Bounding H² instead of H: seven Pauli strings on two qubits

Each site has a spin ½ with Pauli matrices X, Y, Z, and a string is a product of these. Enclose the lowest eigenvalue E₀ of
  (a) H = 4Z₁ − Y₂ + 2X₁X₂ − Z₁X₂ − Y₁X₂ + X₁Z₂ + 4Z₁Y₂
  (b) H = −Z₁ + Y₂ − X₁X₂ + Z₁X₂ + Y₁X₂ + X₁Z₂ − Z₁Y₂
  (c) H = Z₁ + Y₂ − X₁X₂ + Z₁X₂ + Y₁X₂ + X₁Z₂ + Z₁Y₂

Bounds are rounded outwards (lower ones down, upper ones up). Percentages come from the rounded numbers as printed.

(a) A sum Σ aP of mutually anticommuting strings squares to Σ a², so it is at least −√(Σ a²). Splitting the terms into such groups,
  4Z₁ + 2X₁X₂ − Y₁X₂ ≥ −√(16 + 4 + 1) = −√21
  −Z₁X₂ + 4Z₁Y₂ ≥ −√(1 + 16) = −√17
  X₁Z₂ − Y₂ ≥ −√(1 + 1) = −√2
and E₀ ≥ −√2 − √17 − √21 ≥ −10.1199.

In H², only commuting pairs leave cross terms:
  2(4Z₁)(−Y₂) = −8Z₁Y₂
  2(4Z₁)(−Z₁X₂) = −8X₂
  2(4Z₁)(4Z₁Y₂) = 32Y₂
  2(−Y₂)(4Z₁Y₂) = −8Z₁
  2(2X₁X₂)(4Z₁Y₂) = 16Y₁Z₂
  2(−Z₁X₂)(X₁Z₂) = −2Y₁Y₂
  2(−Y₁X₂)(X₁Z₂) = 2Z₁Y₂
  2(−Y₁X₂)(4Z₁Y₂) = 8X₁Z₂
  2(X₁Z₂)(4Z₁Y₂) = −8Y₁X₂
So H² = 40 − 6Z₁Y₂ − 8Y₁X₂ − 8X₂ + 16Y₁Z₂ + 32Y₂ + 8X₁Z₂ − 8Z₁ − 2Y₁Y₂. Shifting H cancels Y₁X₂ and X₁Z₂: (H − 4)² = 56 − 38Z₁Y₂ − 8X₂ − 16X₁X₂ + 16Y₁Z₂ + 40Y₂ − 40Z₁ − 2Y₁Y₂ + 8Z₁X₂.

Grouping again,
  −40Z₁ + 16Y₁Z₂ − 2Y₁Y₂ ≤ √(1600 + 256 + 4) = 2√465
  −8X₂ − 38Z₁Y₂ ≤ √(64 + 1444) = 2√377
  −16X₁X₂ + 8Z₁X₂ + 40Y₂ ≤ √(256 + 64 + 1600) = 8√30
Thus (H − 4)² ≤ 56 + 8√30 + 2√377 + 2√465 and E₀ ≥ −9.4826.

For an upper bound, take the state (unnormalized, with Z = 1 on ↑):
  −i|↑↑⟩ − |↑↓⟩ + 5|↓↑⟩ + (−1 + 5i)|↓↓⟩ on sites 1 and 2, with ⟨Z₁⟩ = −49/53, ⟨Y₂⟩ = 48/53, ⟨X₁X₂⟩ = −20/53, ⟨X₁Z₂⟩ = ⟨Y₁X₂⟩ = −2/53, ⟨Z₁X₂⟩ = 10/53, ⟨Z₁Y₂⟩ = −52/53
This gives ⟨H⟩ = 4·(−49/53) − 48/53 + 2·(−20/53) − 10/53 + 2/53 − 2/53 + 4·(−52/53) = −502/53 ≤ −9.4716.

Hence −9.4826 ≤ E₀ ≤ −9.4716, a gap of 0.12% of the trial energy's depth below the spectrum's mean (at 0). Numerically (uncertified) E₀ ≈ −9.4795, so the upper bound has 72% of the slack.

(b) Grouping the terms,
  −Z₁ + X₁Z₂ ≥ −√(1 + 1) = −√2
  −X₁X₂ + Z₁X₂ + Y₁X₂ + Y₂ ≥ −√(1 + 1 + 1 + 1) = −2
  −Z₁Y₂ ≥ −1
and E₀ ≥ −3 − √2 ≥ −4.4143.

The cross terms are
  2(−Z₁)(Y₂) = −2Z₁Y₂
  2(−Z₁)(Z₁X₂) = −2X₂
  2(−Z₁)(−Z₁Y₂) = 2Y₂
  2(Y₂)(−Z₁Y₂) = −2Z₁
  2(−X₁X₂)(−Z₁Y₂) = 2Y₁Z₂
  2(Z₁X₂)(X₁Z₂) = 2Y₁Y₂
  2(Y₁X₂)(X₁Z₂) = −2Z₁Y₂
  2(Y₁X₂)(−Z₁Y₂) = 2X₁Z₂
  2(X₁Z₂)(−Z₁Y₂) = 2Y₁X₂
So H² = 7 − 4Z₁Y₂ + 2Y₁X₂ − 2X₂ + 2Y₁Z₂ + 2Y₂ + 2X₁Z₂ − 2Z₁ + 2Y₁Y₂. Shifting H cancels Z₁Y₂: (H − 2)² = 11 − 2Y₁X₂ − 2X₂ + 4X₁X₂ + 2Y₁Z₂ − 2Y₂ + 2Z₁ − 2X₁Z₂ + 2Y₁Y₂ − 4Z₁X₂.

Grouping again,
  2Z₁ − 2X₁Z₂ ≤ √(4 + 4) = 2√2
  −2X₂ + 2Y₁Z₂ + 2Y₁Y₂ ≤ √(4 + 4 + 4) = 2√3
  4X₁X₂ − 4Z₁X₂ − 2Y₁X₂ − 2Y₂ ≤ √(16 + 16 + 4 + 4) = 2√10
Thus (H − 2)² ≤ 11 + 2√2 + 2√3 + 2√10 and E₀ ≥ −2.8598.

For an upper bound, take the state:
  (5 − i)|↑↑⟩ − 7|↑↓⟩ + (−4 + 2i)|↓↑⟩ + (−1 + i)|↓↓⟩ on sites 1 and 2, with ⟨Z₁⟩ = 53/97, ⟨Y₂⟩ = −18/97, ⟨X₁X₂⟩ = 44/97, ⟨X₁Z₂⟩ = −58/97, ⟨Y₁X₂⟩ = −20/97, ⟨Z₁X₂⟩ = −82/97, ⟨Z₁Y₂⟩ = −10/97
This gives ⟨H⟩ = −53/97 − 18/97 − 44/97 − 82/97 − 20/97 − 58/97 + 10/97 = −265/97 ≤ −2.7319.

Hence −2.8598 ≤ E₀ ≤ −2.7319, a gap of 4.7% of the trial energy's depth below the spectrum's mean (at 0). Numerically E₀ ≈ −2.7354, so the lower bound has 97% of the slack.

(c) Grouping the terms,
  Z₁ + X₁Z₂ ≥ −√(1 + 1) = −√2
  −X₁X₂ + Z₁X₂ + Y₁X₂ + Y₂ ≥ −√(1 + 1 + 1 + 1) = −2
  Z₁Y₂ ≥ −1
and E₀ ≥ −3 − √2 ≥ −4.4143.

The cross terms are
  2(Z₁)(Y₂) = 2Z₁Y₂
  2(Z₁)(Z₁X₂) = 2X₂
  2(Z₁)(Z₁Y₂) = 2Y₂
  2(Y₂)(Z₁Y₂) = 2Z₁
  2(−X₁X₂)(Z₁Y₂) = −2Y₁Z₂
  2(Z₁X₂)(X₁Z₂) = 2Y₁Y₂
  2(Y₁X₂)(X₁Z₂) = −2Z₁Y₂
  2(Y₁X₂)(Z₁Y₂) = −2X₁Z₂
  2(X₁Z₂)(Z₁Y₂) = −2Y₁X₂
So H² = 7 − 2Y₁X₂ + 2X₂ − 2Y₁Z₂ + 2Y₂ − 2X₁Z₂ + 2Z₁ + 2Y₁Y₂. Shifting H cancels Y₂ and Z₁: (H − 1)² = 8 − 2Z₁Y₂ − 4Y₁X₂ + 2X₂ + 2X₁X₂ − 2Y₁Z₂ − 4X₁Z₂ + 2Y₁Y₂ − 2Z₁X₂.

Grouping again,
  2X₂ − 4X₁Z₂ − 2Y₁Z₂ ≤ √(4 + 16 + 4) = 2√6
  2X₁X₂ − 2Z₁X₂ − 4Y₁X₂ ≤ √(4 + 4 + 16) = 2√6
  −2Z₁Y₂ + 2Y₁Y₂ ≤ √(4 + 4) = 2√2
Thus (H − 1)² ≤ 8 + 2√2 + 4√6 and E₀ ≥ −3.5417.

For an upper bound, take the state:
  (4 − 3i)|↑↑⟩ + (−4 − 3i)|↑↓⟩ − 6|↓↑⟩ + (−4 − 4i)|↓↓⟩ on sites 1 and 2, with ⟨Z₁⟩ = −9/59, ⟨Y₂⟩ = 0, ⟨X₁X₂⟩ = 20/59, ⟨X₁Z₂⟩ = −52/59, ⟨Y₁X₂⟩ = −46/59, ⟨Z₁X₂⟩ = −31/59, ⟨Z₁Y₂⟩ = −48/59
This gives ⟨H⟩ = −9/59 − 20/59 − 31/59 − 46/59 − 52/59 − 48/59 = −206/59 ≤ −3.4915.

Hence −3.5417 ≤ E₀ ≤ −3.4915, a gap of 1.4% of the trial energy's depth below the spectrum's mean (at 0). Numerically E₀ ≈ −3.5059, so the lower bound has 71% of the slack.